Random isotopes in a harmonic face-centred cubic lattice: the zero-point energy

Atoms of mass 1 on the infinite face-centred cubic lattice have one displacement x each. A site has 12 neighbours. A bond costs ½K(x_i − x_j)², with K = 1. Independently, with probability 1/4, each atom has its mass multiplied by 3.
Bound the quantum ground-state energy per atom, e, with ħ = 1.

Bounds and ranges, including those in percent, are rounded outwards (lower ends down, upper ends up). Gaps and other percentages come from the printed bounds.

Let ξ = 1 or 1/3 be the factor on an atom's inverse mass, so that ξ_k = ⟨ξᵏ⟩ = 5/6, 7/9, 41/54, 61/81, 365/486. With D the force-constant matrix in mass-weighted coordinates, e = ½ tr √D per atom. This is 1.706606 to 1.706628 if every ξ = 1, and 0.985309 to 0.985322 if every ξ = 1/3. It is jointly concave in the ξ's and, as a trace norm, jointly convex in their square roots. By Jensen's inequality, the uniform crystal with ξ = 5/6 gives e ≤ 1.55794, and that with ξ = 0.7998 ≤ ⟨√ξ⟩² gives e ≥ 1.52624. The latter is also the energy of two pure domains, up to rounding, and in that form e ≥ 3/4 × 1.706606 + 1/4 × 0.985309 ≥ 1.52628.

At most μ₀ = 1 mode per atom can have ω > 0. The moments μ_k = tr Dᵏ per atom are sums over closed walks on the atoms. Staying has the weight 12/m, and stepping along a bond −K/m. Using one atom j times brings a factor ξ_j:
μ₁ = 12ξ₁ = 10
μ₂ = 144ξ₂ + 12ξ₁² = 361/3
μ₃ = 1728ξ₃ + 432ξ₁ξ₂ − 48ξ₁³ = 14078/9
μ₄ = 20736ξ₄ + 6912ξ₁ξ₃ + 3468ξ₂² − 2040ξ₁²ξ₂ + 264ξ₁⁴ = 380029/18
μ₅ = 248832ξ₅ + 103680ξ₁ξ₄ + 104400ξ₂ξ₃ − 26640ξ₁²ξ₃ − 26880ξ₁ξ₂² + 13440ξ₁³ξ₂ − 1680ξ₁⁵ = 1748255/6

Now 2e sums ω over the modes, and μ_k sums ω²ᵏ. By Hölder's inequality, e ≤ ½√(μ₀μ₁) ≤ 1.5812 and e ≥ ½√(μ₁³/μ₂) ≥ 1.4413. Polynomials that are nonnegative for ω ≥ 0 and have no odd power beyond ω, summed over the modes, do better:
(ω − 2)²(ω − 4)²(ω² + 12ω + 44) = ω⁶ − 48ω⁴ + 1200ω² − 3456ω + 2816 ≥ 0, so 6912e ≤ 2816μ₀ + 1200μ₁ − 48μ₂ + μ₃, or e ≤ 1.5342.
ω(ω − 3)²(ω − 4)²(61ω³ + 854ω² + 4309ω + 8232) = 61ω⁸ − 3194ω⁶ + 64621ω⁴ − 762480ω² + 1185408ω ≥ 0, so 2370816e ≥ 762480μ₁ − 64621μ₂ + 3194μ₃ − 61μ₄, or e ≥ 1.5003.

Such polynomials with n double roots need the moments up to μ_2n, and the best roots are Gauss nodes. The moments are exact, from an expansion in the fluctuations of ξ with the listed number of terms.
n | μ_2n/μ_(2n−1) | terms | e ≥ | e ≤ | gap/upper bound | seconds from n − 1 to n
2 | 13.5 | 782 | 1.5103 | 1.5315 | 1.4% | 0.006
3 | 14.0 | 11566 | 1.5229 | 1.5282 | 0.35% | 0.03
4 | 14.3 | 157364 | 1.52528 | 1.52741 | 0.14% | 0.5
5 | 14.5 | 2070388 | 1.52619 | 1.52716 | 0.064% | 6
The moments haven't caught up with the lower bound from uniform crystals, and 1.52628 ≤ e ≤ 1.52716.

The random mixture lies at most 0.058% above two pure domains. At other probabilities, with n = 4 or the domains for the lower bound:
probability | μ₁ | μ₂ | e ≥ | e ≤ | excess over domains
0.1 | 11.2 | 10624/75 | 1.63447 (domains) | 1.63515 | at most 0.042%
0.5 | 8 | 256/3 | 1.34595 (domains) | 1.34737 | at most 0.11%
0.75 | 6 | 51 | 1.16563 (domains) | 1.16683 | at most 0.11%
0.9 | 4.8 | 30.72 | 1.05743 (domains) | 1.05833 | at most 0.085%